Lowest level of a ridge on a quantum well with 200 meV barriers

In this cross-section the outer rectangles reach to infinity. The inner column is 3 nm wide, and the inner rows, from the top, 5 and 6 nm high.

  1    2    3
  4   [5]   6
 [7]  [8]  [9]
 10   11   12

Brackets mark the well material, with V = 0 and effective mass m = 0.2. Elsewhere V = 200 meV and m = 0.22. Bound the lowest level E of −∇·c∇ + V in the plane, where c = (38.1/m) meV·nm², and its binding energy below the continuum of the quantum wells. Where is the coarse lower bound's slack?

Bounds, including those on the binding energy, are rounded outwards (lower ones down, upper ones up). Gaps and binding energies come from the printed bounds.

In meV and nm, c = 190.5 in the well and 173.2 outside. Motion along any one column or row costs at least that line's one-dimensional lowest level ε.

line | well widths | ε ≥
column 1, 4, 7, 10 | 6 nm | 28.7
column 2, 5, 8, 11 | 11 nm | 11
column 3, 6, 9, 12 | 6 nm | 28.7
row 1, 2, 3 | no well | 200
row 4, 5, 6 | 3 nm | 70.4
row 7, 8, 9 | unbounded | 0
row 10, 11, 12 | no well | 200

The outermost lines put the continuum's edge between 28.7310 and 28.7311. With ε as the potential along the other axis, and the smaller c throughout, the adiabatic bound is E ≥ 25.5 by columns and 23.0 by rows. Hard walls around a 6 nm strip give E ≤ 190.5×π²/36 ≤ 52.3, too high to show binding.

Hersch's method gives each shared border its own number p, and adds p∫ψ² over that border to the energy on one side and −p∫ψ² on the other, which changes nothing in total. Each rectangle then separates into intervals with these Robin coefficients at their ends (c∂ψ/∂n + pψ = 0), and E is at least the lowest rectangle's level. The table gives each interval's two coefficients and its ground state, with rounded constants and coordinates measured within the rectangle, and adds up the exact levels, each rounded down.

rectangle | x ends: ground state | y ends: ground state | level ≥
1 | (open, −166): exp(0.959x) | (−46, open): exp(−0.266y) | 200 − 159.2 − 12.3 = 28.5
2 | (166, 166): cos(0.650x − 0.97) | (−206, open): exp(−1.19y) | 200 + 73.1 − 245.1 = 28.0
3 | (−166, open): exp(−0.959x) | (−46, open): exp(−0.266y) | 200 − 159.2 − 12.3 = 28.5
4 | (open, −70): exp(0.404x) | (−158, 46): cosh(0.912(5−y) + 0.30) | 200 − 28.3 − 144.2 = 27.5
5 | (70, 70): cos(0.454x − 0.68) | (−52, 206): sinh(0.245(5−y) + 0.23) | 39.2 − 11.5 = 27.7
6 | (−70, open): exp(−0.404x) | (−158, 46): cosh(0.912(5−y) + 0.30) | 200 − 28.3 − 144.2 = 27.5
7 | (open, −12): exp(0.0630x) | (172, 158): sin(0.384y + 0.40) | −0.8 + 28.1 = 27.3
8 | (12, 12): cos(0.202x − 0.30) | (174, 52): sin(0.322y + 0.34) | 7.7 + 19.7 = 27.4
9 | (−12, open): exp(−0.0630x) | (172, 158): sin(0.384y + 0.40) | −0.8 + 28.1 = 27.3
10 | (open, −8): exp(0.0462x) | (open, −172): exp(0.993y) | 200 − 0.4 − 170.9 = 28.7
11 | (8, 8): cos(0.173x − 0.26) | (open, −174): exp(1.00y) | 200 + 5.2 − 174.9 = 30.3
12 | (−8, open): exp(−0.0462x) | (open, −172): exp(0.993y) | 200 − 0.4 − 170.9 = 28.7

Hence E ≥ 27.3, set by rectangles 7 and 9. Subdividing tightens this. Each row below uses the optimal p on its grid for the lower bound, and Rayleigh–Ritz with piecewise biquadratic functions for the upper one. Those end in exponential tails.

parts per inner side | per open side | numbers p | lower | upper | gap/binding | time
1 | 1 | 17 | 27.44 | 29.22 | 277% | 7 ms
2 | 2 | 82 | 27.96 | 28.28 | 50% | 20 ms
4 | 4 | 356 | 28.049 | 28.109 | 9.3% | 50 ms
8 | 8 | 1480 | 28.076 | 28.089 | 2.0% | 0.3 s
16 | 17 | 6484 | 28.0845 | 28.0874 | 0.45% | 1.6 s

It binds by 0.6436 to 0.6466 meV (the table divides by the first), where the adiabatic bound allows 3.3 and the certificate 1.5.

With undivided rectangles, the best p makes all 12 levels equal, and their Lagrange multipliers act as probabilities. On the best trial state the 12 inequalities have a total slack of 28.0874 − 27.44 ≈ 0.65. The shares, uncertified, are:

rectangle | multiplier | trial probability | slack
7, 9 (each) | 38.9% | 40.1% | 6.9%
8 | 15.3% | 14.5% | 19.1%
5 | 3.2% | 1.5% | 11.0%
4, 6 (each) | 0.9% | 1.0% | 28.0%
10, 12 (each) | 0.8% | 0.8% | <0.1%
the other four together | 0.2% | 0.2% | 0.2%
sum as rounded | 99.9% | 100.0% | 100.1%